Handy–Bessis bounds for a planar rotor in the potential cos φ − 2 cos 2φ + 3 sin 3φ

A planar rotor has H = n² + V in units of its rotational constant, with V = cos φ − 2 cos 2φ + 3 sin 3φ and n = −i d/dφ on functions of period 2π. V has a local minimum of −5.11 at φ ≈ −2.74; a local minimum of −3.28 at φ ≈ −0.426; a local minimum of −1.03 at φ ≈ 1.62; a local maximum of 1.48 at φ ≈ 2.44; a local maximum of 3.05 at φ ≈ 0.647; a local maximum of 5.01 at φ ≈ −1.54. Bound the lowest level, E₀.

Bounds, including derived ones, are rounded outwards (lower ones down, upper ones up). Widths come from the printed numbers.

The lowest state has no node, so cₜ = ∫ψ cos tφ dφ and sₜ = ∫ψ sin tφ dφ are the moments of a positive measure. For a test function h, (H − E)h = R with
  R = −h″ + (cos φ − 2 cos 2φ + 3 sin 3φ − E)h.
At E = E₀, ∫Rψ dφ = 0. Taking h = cos tφ and sin tφ gives
  −cₜ₊₂ + 0.5cₜ₊₁ + [t² − E]cₜ + 0.5cₜ₋₁ − cₜ₋₂ + 1.5sₜ₊₃ − 1.5sₜ₋₃ = 0
  −1.5cₜ₊₃ + 1.5cₜ₋₃ − sₜ₊₂ + 0.5sₜ₊₁ + [t² − E]sₜ + 0.5sₜ₋₁ − sₜ₋₂ = 0
With c₀ = 1, in terms of E, c₁, s₁, c₂, s₂ and c₃,
  s₃ = (E − c₁ + 2c₂)/3
  c₄ = (−2E + 2c₁ + 12s₁ − 6Es₁ + 5c₂ + 3s₂)/9
  s₄ = (−1 + 2Ec₁ − c₂ − 3s₂ + 2c₃)/3
  c₅ = (2 + E + 8c₁ − 4Ec₁ + 3s₁ + 4c₂ + 30s₂ − 6Es₂ − 4c₃)/9
  s₅ = (18 − 4E − 5c₁ − 3s₁ − 12Es₁ − 62c₂ + 18Ec₂ + 6s₂ − 9c₃)/27

Their Toeplitz matrix must be positive. Where that fails, some h has R > 0, which the integral above forbids at E₀. At E = −3,
  h = 340 − 100 sin φ + 100 cos 2φ − cos 3φ − 100 sin 3φ
  h″ = 100 sin φ − 400 cos 2φ + 9 cos 3φ + 900 sin 3φ
  R = 770 + 391 cos φ − 250 sin φ − 130.5 cos 2φ − 100 sin 2φ + 38 cos 3φ − 80 sin 3φ + 49.5 cos 4φ − 50 sin 4φ + cos 5φ + 250 sin 5φ + 150 cos 6φ − 1.5 sin 6φ
R is positive, with minimum 9.5 at φ ≈ −2.77. As h > 0 too, the local energy E + R/h exceeds E, and E₀ > −3 (Barta).
The table has the best bounds found as more moments are used, each with an exactly checked h. Diagonalization guides the search for E. The interval's width is relative to the first excitation energy, E₁ − E₀ ≈ 1.70.

moments up to | matrix size | E₀ | width | seconds
harmonic 4 | 5 | [−4.67, 2.78] | 4.4 | 0.05
harmonic 6 | 7 | [−2.65, 0.24] | 1.7 | 0.06
harmonic 8 | 9 | [−2.03, −1.45] | 0.34 | 0.09
harmonic 10 | 11 | [−1.800, −1.730] | 0.041 | 0.1
harmonic 12 | 13 | [−1.7678, −1.7618] | 0.0035 | 0.2
harmonic 14 | 15 | [−1.76500, −1.76461] | 2.3×10⁻⁴ | 0.2
harmonic 16 | 17 | [−1.764816, −1.764796] | 1.2×10⁻⁵ | 0.3
harmonic 20 | 21 | [−1.76480589, −1.76480586] | 1.8×10⁻⁸ | 0.6

Perturbation theory about the free rotor multiplies its lowest state by 1 + h₁ + h₂ + …, with
  h₁ = (−6 cos φ + 3 cos 2φ − 2 sin 3φ)/6
  h₂ = (−9000 cos φ − 7800 sin φ + 900 cos 2φ + 3000 sin 2φ − 1000 cos 3φ + 225 cos 4φ + 750 sin 4φ − 312 sin 5φ − 100 cos 6φ)/7200
Its partial sums, of the terms as rounded, compare with the best bounds on E₀ as follows.

order | energy term | sum | (sum − nearer bound)/(E₁ − E₀)
0 and 1 | 0 | 0 | 1.0
2 | −1.5 | −1.500 | 0.16
3 | −0.75 | −2.250 | −0.29
4 | −2989/3200 ≈ −0.934 | −3.184 | −0.83
5 | 2197/3600 ≈ 0.610 | −2.574 | −0.48
6 | ≈ 1.776 | −0.798 | 0.57

Let E* be the lowest level for V = cos φ − cos 2φ + 3 sin 3φ. With test functions h,
  R = −h″ + (cos φ − cos 2φ + 3 sin 3φ − E)h
  −0.5cₜ₊₂ + 0.5cₜ₊₁ + [t² − E]cₜ + 0.5cₜ₋₁ − 0.5cₜ₋₂ + 1.5sₜ₊₃ − 1.5sₜ₋₃ = 0
  −1.5cₜ₊₃ + 1.5cₜ₋₃ − 0.5sₜ₊₂ + 0.5sₜ₊₁ + [t² − E]sₜ + 0.5sₜ₋₁ − 0.5sₜ₋₂ = 0
  s₃ = (E − c₁ + c₂)/3
  c₄ = (−E + c₁ + 9s₁ − 6Es₁ + 8c₂ + 3s₂)/9
  s₄ = (−1 − c₁ + 2Ec₁ − c₂ − 3s₂ + c₃)/3
At E = −2.5,
  h = 670 − cos 3φ − 200 sin 3φ
  h″ = 9 cos 3φ + 1800 sin 3φ
  R = 1375 + 670.5 cos φ + 100 sin φ − 670.5 cos 2φ − 100 sin 2φ − 11.5 cos 3φ − 290 sin 3φ − 0.5 cos 4φ − 100 sin 4φ + 0.5 cos 5φ + 100 sin 5φ + 300 cos 6φ − 1.5 sin 6φ
R is positive, with minimum 38 at φ ≈ −2.77. Also h > 0, so E* > −2.5.
Moments up to harmonic 20 put E* in [−1.28762935, −1.28762932], and E* − E₀ in [0.47717651, 0.47717657].